Certified bond orders and charges of a 10-site piece of the square lattice in the Hubbard model

The sites, with one orbital each, lie on a square grid:

     1   2
     3   4
 5   6   7   8
     9  10

The 12 nearest-neighbour bonds are 1–2, 3–4, 5–6–7–8, 9–10, 1–3, 2–4, 3–6, 4–7, 6–9 and 7–10. The Hamiltonian is H = −t Σ hᵢⱼ + Σ εᵢnᵢ + U Σ nᵢ↑nᵢ↓, where hᵢⱼ = Σσ (c†ᵢσ cⱼσ + h.c.) hops along a bond. Here t = 1 and U = 8, so energies are in units of t. The site energy εᵢ is −2 on sites 5 and 8, and 0 elsewhere.

Consider the lowest state of this finite lattice model with 10 electrons and total spin S = Sᶻ = 0, or the equal mixture if there are several. We bound its expectation values of 12 local operators X, such as h₅₆, n₅, n₁↑n₁↓ and S₉·S₁₀. A bond's order is ⟨hᵢⱼ⟩/2.

Bounds are rounded outwards (lower ones down, upper ones up, after a tiny safety margin that can shift even round values). Ratios and percentages come from the printed numbers.

The one-electron levels are −3.061, −2.365, −2, −1.396, −0.430, −0.306, 0.440, 0.764, 1.655 and 2.700, so 10 free electrons close a shell below a gap of 0.124. Site by site, the frontier orbitals are (0.31, −0.31, 0.45, −0.45, −0.21, 0.33, −0.33, 0.21, 0.23, −0.23) at −0.430 and (0.46, 0.46, −0.32, −0.32, 0.14, −0.24, −0.24, 0.14, 0.34, 0.34) at −0.306. A Lanczos vector of spin 0 over 63,504 determinants shows that the lowest singlet has ⟨H⟩ ≤ −7.6465, against −6.9049 for the best determinant found, a correlation energy of 0.7416. So that singlet's ⟨X⟩ lies between the least and greatest values over all moments that obey its ceiling on ⟨H⟩, make ⟨A†B⟩ a positive semidefinite matrix, and have ⟨A†Z⟩ = 0 for Z = Σnᵢ − 10 and the total Sᶻ and S⁺. They are also invariant under spin rotations and the symmetry (1↔2, 3↔4, 5↔8, 6↔7, 9↔10). A and B run over 1, cᵢσ, nᵢ, nᵢ↑nᵢ↓, cᵢ↑cᵢ↓ and the spins Sᵢ and the families below, together with adjoints, spin-rotated images and i ↔ j.

level | added | moments | ⟨H⟩ ≥ | room under the ceiling | room/correlation energy | seconds for all X
1 | nᵢ↓cᵢ↑ on the 10 sites | 250 | −8.8099 | 1.1634 | 157% | 2.0
2 | Sᶻᵢcⱼ↑ + S⁻ᵢcⱼ↓ on the 12 bonds | 567 | −8.0610 | 0.4145 | 56% | 7.1
3 | Sᶻᵢcₖ↑ + S⁻ᵢcₖ↓ on the 16 pairs i, k two bonds apart; three-site density matrices, ρ ⪰ 0 on the 22 connected triples | 1882 | −7.7986 | 0.1521 | 21% | 130
4 | stationarity conditions, ⟨[H, A†B]⟩ = 0, true of any eigenstate, for A and B of the form cᵢ↑ or nᵢ↓cᵢ↑ | 1926 | −7.7923 | 0.1458 | 20% | 150

Each end of each interval on ⟨X⟩ has its own verified certificate.

X | free electrons | level 1 | level 2 | level 3 | level 4 | symmetry-averaged trial state
h₁₂ | 0.586 | [−0.63, 1.76] | [−0.14, 1.40] | [0.120, 1.118] | [0.222, 0.853] | 0.609
h₁₃ | 1.477 | [−0.21, 1.49] | [0.05, 1.17] | [0.216, 0.981] | [0.265, 0.820] | 0.570
h₃₄ | 0.188 | [−0.68, 1.65] | [−0.22, 1.27] | [0.047, 1.022] | [0.143, 0.822] | 0.522
h₅₆ | 0.794 | [−0.16, 1.55] | [0.16, 1.28] | [0.367, 1.097] | [0.443, 0.910] | 0.783
h₆₇ | 0.277 | [−0.66, 1.53] | [−0.23, 1.12] | [0.010, 0.835] | [0.094, 0.704] | 0.372
h₅₆ − h₆₇ | 0.517 | [−1.25, 1.69] | [−0.65, 1.19] | [−0.276, 0.895] | [−0.141, 0.732] | 0.411
n₅ | 1.854 | [0.89, 1.25] | [0.950, 1.148] | [0.981, 1.093] | [1.010, 1.056] | 1.027
n₆ | 0.795 | [0.75, 1.18] | [0.85, 1.10] | [0.909, 1.044] | [0.958, 1.002] | 0.978
n₁↑n₁↓ | 0.118 | [−0.001, 0.193] | [0.001, 0.116] | [0.009, 0.077] | [0.024, 0.056] | 0.033
n₆↑n₆↓ | 0.158 | [−0.01, 0.22] | [0.006, 0.139] | [0.018, 0.098] | [0.036, 0.071] | 0.047
S₆·S₇ | −0.007 | [−0.74, 0.74] | [−0.60, 0.20] | [−0.441, 0.105] | [−0.432, 0.101] | −0.163
S₉·S₁₀ | −0.100 | [−0.76, 0.76] | [−0.74, 0.24] | [−0.714, −0.097] | [−0.696, −0.110] | −0.562

Level 2 proves that the interaction lowers ⟨n₁↑n₁↓⟩. Level 4 proves that the interaction lowers ⟨S₉·S₁₀⟩. No level proves that ⟨h₅₆⟩ > ⟨h₆₇⟩, as in the trial state. Subtracting level 4's intervals of h₅₆ and h₆₇ would give [−0.261, 0.816], 1.23 times as wide as bounding the difference itself. Stationarity narrows the intervals by 2% for S₆·S₇ up to 67% for n₆.

A worse trial state raises the ceiling. At level 3 the interval for h₆₇ then grows like this:

ceiling raised by | room | interval | width/√room
0 | 0.1521 | [0.010, 0.835] | 2.1
0.2 | 0.3521 | [−0.181, 1.068] | 2.1
0.5 | 0.6521 | [−0.384, 1.305] | 2.1
2 | 2.1521 | [−1.051, 1.856] | 2.0

From the first row to the third, the width goes as the room to the power 0.49, near the ½ expected if the least energy at fixed ⟨X⟩ is quadratic in ⟨X⟩.